An off-centre donor in a parabolic wire and a parallel magnetic field

The confinement has ω_x = 1 and ω_y = 1, and B = 2 lies along z. In effective atomic units and without spin, H = ½(p + A)² + ½(x − 0.5)² + ½y² − 1/r, with A = (−y, x, 0). Enclose E, the lowest level with odd parity under z → −z, in the 3D continuum.

Bounds, including intermediate ones, are rounded outwards (lower ones down, upper ones up). Gaps and percentages come from the printed numbers.

Expanded, H = H₀ − 1/r with H₀ = ½p² + ρ² − ½x + L_z + 0.125, where ρ² = x² + y². Its normal modes have Ω⁴ − 6Ω² + 1 = 0, or Ω = 0.4142 and 2.414, and motion along z is free. So its spectrum in the sector starts at E₀ ≈ 1.414.

By the diamagnetic inequality in the half-space z > 0, 0.165(p + A)² − 1/r ≥ −0.125/0.33. The rest of H is at least 1.0577, so E ≥ 0.6789. Giving 0.14p² to the attraction puts its level n = 2 at −0.125/0.28. Then H₀ − 0.14p² has Ω⁴ − 4.88Ω² + 0.1936 = 0, or Ω = 0.2 and 2.2; and a classical minimum of −7/88, so it's at least 1.1204. Together, E ≥ 0.6739. From above, the trial function r e^(−λr) with nℓ, m = 2p, 0 has ⟨H⟩ = 0.5λ² − 0.5λ + 0.125 + 3/λ², and λ = 1.7 gives E ≤ 1.7581.

To prove E ≥ ε, show that H − ε has no negative eigenvalue. For a share t of the kinetic energy, write H − ε = [t(p² + λ²)/2 − 1/r] + W. The bracket is diagonal in the Sturmians, which are Coulomb functions with the common exponent λ and ⟨1/r⟩ = 1. Its entries are tλn − 1, with n = radial nodes + ℓ + 1, so only the first few are negative. If W ≥ 0, then W ≥ WP(PWP)⁻¹PW for any projector P (Aronszajn), and with P on a few Sturmians that leaves a finite matrix. For one function φ, with w = ⟨s, Wφ⟩ on each Sturmian s, the determinant changes sign, so that one negative eigenvalue is lifted, if ⟨φ, Wφ⟩ + Σw²/(tλn − 1) < 0. Sturmians left out of a table have w = 0.

Take t = 0.19, λ = 2 and ε = 0.85. Then H₀ − 0.095p² has Ω⁴ − 5.24Ω² + 0.3844 = 0, or Ω = 0.27279 and 2.2728; and a classical minimum of −19/496, so it's at least 1.2344. That is at least ε + tλ²/2 = 1.23, so W ≥ 0. For the single Sturmian φ with nℓ, m = 2p, 0, which L_z annihilates,
  Wφ = [3.24/r − 2.725 + ρ² − ½x]φ.
The table has each operator's element between s and φ at λ = 1. By scaling, w is their sum with the weights −2.725/2 = −1.3625, 1/2³ = 0.125 and −0.5/2² = −0.125, plus 3.24 for s = φ.
s (nℓ, m) | overlap | ρ² | x | w | tλn − 1 | w²/(tλn − 1)
2p, 0 | 2 | 6 | 0 | 1.265 | −0.24 | −6.668
3p, 0 | −1 | −9 | 0 | 0.2375 | 0.14 | 0.4029
3d, 1 | 0 | 0 | −3√2/2 | 0.2652 | 0.14 | 0.5024
3d, −1 | 0 | 0 | 3√2/2 | −0.2652 | 0.14 | 0.5024
4p, 0 | 0 | 9√10/5 | 0 | 0.7115 | 0.52 | 0.9735
4d, 1 | 0 | 0 | √3/2 | −0.1083 | 0.52 | 0.02256
4d, −1 | 0 | 0 | −√3/2 | 0.1083 | 0.52 | 0.02256
4f, 0 | 0 | −12√10/5 | 0 | −0.9487 | 0.52 | 1.731
5p, 0 | 0 | −3√5/5 | 0 | −0.1677 | 0.9 | 0.03125
5f, 0 | 0 | 6√5/5 | 0 | 0.3354 | 0.9 | 0.1250
The last column and ⟨φ, Wφ⟩ = 1.265 add up to −1.1 < 0. That lifts the bracket's only negative entry, so E ≥ 0.85.

Now P takes all Sturmians with n ≤ N. The upper bound is Rayleigh–Ritz's in the same shells, with its own λ, and both are checked in interval arithmetic.
N | functions | λ | t | lower | upper | gap/binding | seconds, given λ
2 | 1 | 2 | 0.19 | 0.85 | 1.76 | 3.1 | 0.02
3 | 4 | 2.6 | 0.121 | 0.87 | 1.57 | 2.3 | 0.03
4 | 10 | 2 | 0.16 | 0.94 | 1.33 | 1.3 | 0.02
6 | 35 | 2.5 | 0.097 | 1.024 | 1.202 | 0.60 | 0.03
8 | 84 | 2.5 | 0.087 | 1.061 | 1.152 | 0.31 | 0.06
11 | 220 | 3 | 0.06 | 1.090 | 1.126 | 0.12 | 0.2
15 | 560 | 3 | 0.057 | 1.1063 | 1.1161 | 0.033 | 2
With E₀ ≈ 1.41421, the binding energy obeys 0.2981 ≤ E₀ − E ≤ 0.3080, and relative gaps use its lower end. The earlier lower bounds fall short of the best upper one by 147% (diamagnetic inequality), 148% (shared kinetic energy) and 89% (one-function projection).

Keeping only the lowest angular momenta, at N = 11 and the same λ, with t searched afresh:
max ℓ | its weight in ψ at N = 15 (uncertified) | lower | upper
1 | 0.5679 | 0.80 | 1.62
2 | 0.0906 | 0.89 | 1.51
3 | 0.1888 | 0.96 | 1.30
4 | 0.0470 | 0.99 | 1.25
5 | 0.0556 | 1.032 | 1.189

The best Ritz function's moments (uncertified), with the first trial's in brackets, are ⟨1/r⟩ ≈ 0.503 (0.850), ⟨x²⟩ ≈ 0.535 (0.519), ⟨y²⟩ ≈ 0.343 (0.519), ⟨z²⟩ ≈ 6.24 (1.56), ⟨x⟩ ≈ 0.435 (0) and ⟨L_z⟩ ≈ −0.188 (0).

Other levels, bounded the same way:
sector | level | lower | upper | level − E ≥ | ≤
even in z | 1 | 0.34766 | 0.34769 | −0.76844 | −0.75861

Varying B:
B | E₀ | binding at least | at most
0.7 | 1.059 | 0.2860 | 0.2929
1.4 | 1.221 | 0.290 | 0.303
2 | 1.414 | 0.2981 | 0.3080